He⁺ in a spherical cavity with a screening cloud: Temple and Lehmann bounds

In atomic units, H = −½∇² − 2/r + 0.6 − 0.008r² acts in the 3D continuum region r < 5, with ψ = 0 at r = 5. The terms after the first two are the potential of a uniform cloud of charge −2 that fills the ball. Enclose E, the lowest level with ℓ = 1. Levels are counted within that sector.

Bounds, including intermediate ones, are rounded outwards (lower ones down, upper ones up). Gaps and percentages come from the printed numbers.

If E < ρ ≤ E₂, the second level, then (H − E)(H − ρ) ≥ 0. That gives Temple's E ≥ ⟨H⟩ − variance/(ρ − ⟨H⟩) whenever ⟨H⟩ < ρ. The terms 0.6 − 0.008r² are at least 0.4. Removing the wall at r = 5 lowers every level, to the Coulomb level n = 1 + 2 = 3, so E₂ ≥ −2²/(2·3²) + 0.4 ≥ 0.1777. A share 0.65 of the kinetic energy holds −2/r above its level n = 2, −0.5/0.65. The other 0.35 sees the empty cavity, whose second level exceeds 1.193, so E₂ ≥ 0.35·1.193 − 0.5/0.65 + 0.4 ≥ 0.04831. The tangent 2/r ≤ 1/r² + 1 turns the empty cavity's Bessel order 3/2 into 1/2. That function's second positive zero exceeds 6.283, so E₂ ≥ 6.283²/50 − 1 + 0.4 ≥ 0.1895. For a higher floor, a polynomial with one node whose local energy Hψ/ψ is proved to exceed 0.724 shows that E₂ does too. Rounding down, take ρ = 0.72.

Put r = 5x and write the radial function as r f(x). On 0 < x < 1,
  Hf = [−x f″ − 4f′ − (20 − 30x + 10x³)f]/(50x).
The measure is x⁴ dx, and f needs f(1) = 0. The first three basis functions are
  f₁ = 1 − x,  Hf₁ = −(8/25)/x + 1 − (3/5)x − (1/5)x² + (1/5)x³
  f₂ = x − x²,  Hf₂ = −(2/25)/x − 1/5 + x − (3/5)x² − (1/5)x³ + (1/5)x⁴
  f₃ = x² − x³,  Hf₃ = −1/5 − (1/25)x + x² − (3/5)x³ − (1/5)x⁴ + (1/5)x⁵
i, j | ⟨fᵢ, fⱼ⟩ | ⟨fᵢ, Hfⱼ⟩ | ⟨Hfᵢ, Hfⱼ⟩
1, 1 | 1/105 | 71/31500 | 104/61875
1, 2 | 1/168 | 59/31500 | 1543/866250
2, 2 | 1/252 | 293/173250 | 7793/3753750
1, 3 | 1/252 | 26/17325 | 199613/112612500
2, 3 | 1/360 | 1/693 | 124841/56306250
3, 3 | 1/495 | 292/225225 | 3123/1251250

Alone, f₁ has ⟨H⟩ = 71/300 ≈ 0.2367 and variance 0.1205. Subtracting 0.1205/0.4833 ≈ 0.2493 gives E ≥ −0.013.
The 2×2 secular equation 20625ε² − 24040ε + 2652 = 0 has roots 0.12338 and 1.0423 (rounded up), so E ≤ 0.12338. Lehmann's vector, which maximizes the Temple bound, is near
  f = 3f₁ − 2f₂ = 3 − 5x + 2x²,
  Hf = −(4/5)/x + 17/5 − (19/5)x + (3/5)x² + x³ − (2/5)x⁴,
with ⟨H⟩ = 317/2090 ≈ 0.15167 and variance 0.04519. Subtracting 0.04519/0.5683 ≈ 0.07952 gives E ≥ 0.0721.
The 3×3 secular equation 1966250ε³ − 6606875ε² + 4264480ε − 326144 = 0 has roots 0.088221, 0.74368 and 2.5283 (rounded up), so E ≤ 0.088221. Lehmann's vector is near
  f = f₁ + 2f₂ − 2f₃ = 1 + x − 4x² + 2x³,
  Hf = −(12/25)/x + 1 + (37/25)x − (17/5)x² + x³ + (4/5)x⁴ − (2/5)x⁵,
with ⟨H⟩ = 18693/86450 ≈ 0.2162 and variance 0.07131. Subtracting 0.07131/0.5038 ≈ 0.1415 gives E ≥ 0.074.

More polynomials close the gap, which is given relative to Δ = E₂ − E ≈ 0.645:
functions | Ritz upper | Temple with Ritz's vector | Lehmann lower | gap/Δ | seconds
1 | 0.24 | −0.02 | −0.02 | 0.40 | 0.001
2 | 0.124 | −0.009 | 0.072 | 0.081 | 0.002
3 | 0.089 | 0.025 | 0.075 | 0.022 | 0.003
4 | 0.0805 | 0.0666 | 0.0753 | 0.0081 | 0.005
6 | 0.079448 | 0.079331 | 0.079383 | 1.0e-4 | 0.008
8 | 0.079444324 | 0.079444162 | 0.079444248 | 1.2e-7 | 0.01
11 | 0.0794443216892 | 0.0794443216889 | 0.0794443216890 | 3.1e-13 | 0.02

The lower bound that each floor gives, with three functions:
floor | ρ | Lehmann
free atom | 0.1777 | −0.1791
shared kinetic energy | 0.04831 | no bound
inverse-square tangent | 0.1895 | −0.1459
local energy | 0.724 | 0.0763
At ρ = 0.72, raising the lower bound from 0.075 to 0.0794443216890 closes 32% of the 3-function gap.

Local-energy bounds on the lowest level at four values of ℓ:
ℓ | lower | upper
0 | −1.40603 | −1.40602
1 | 0.07944 | 0.07945
2 | 0.49709 | 0.49710
3 | 0.86281 | 0.86282
So E lies above the lowest level of ℓ = 0, and below every level of ℓ = 2 and 3.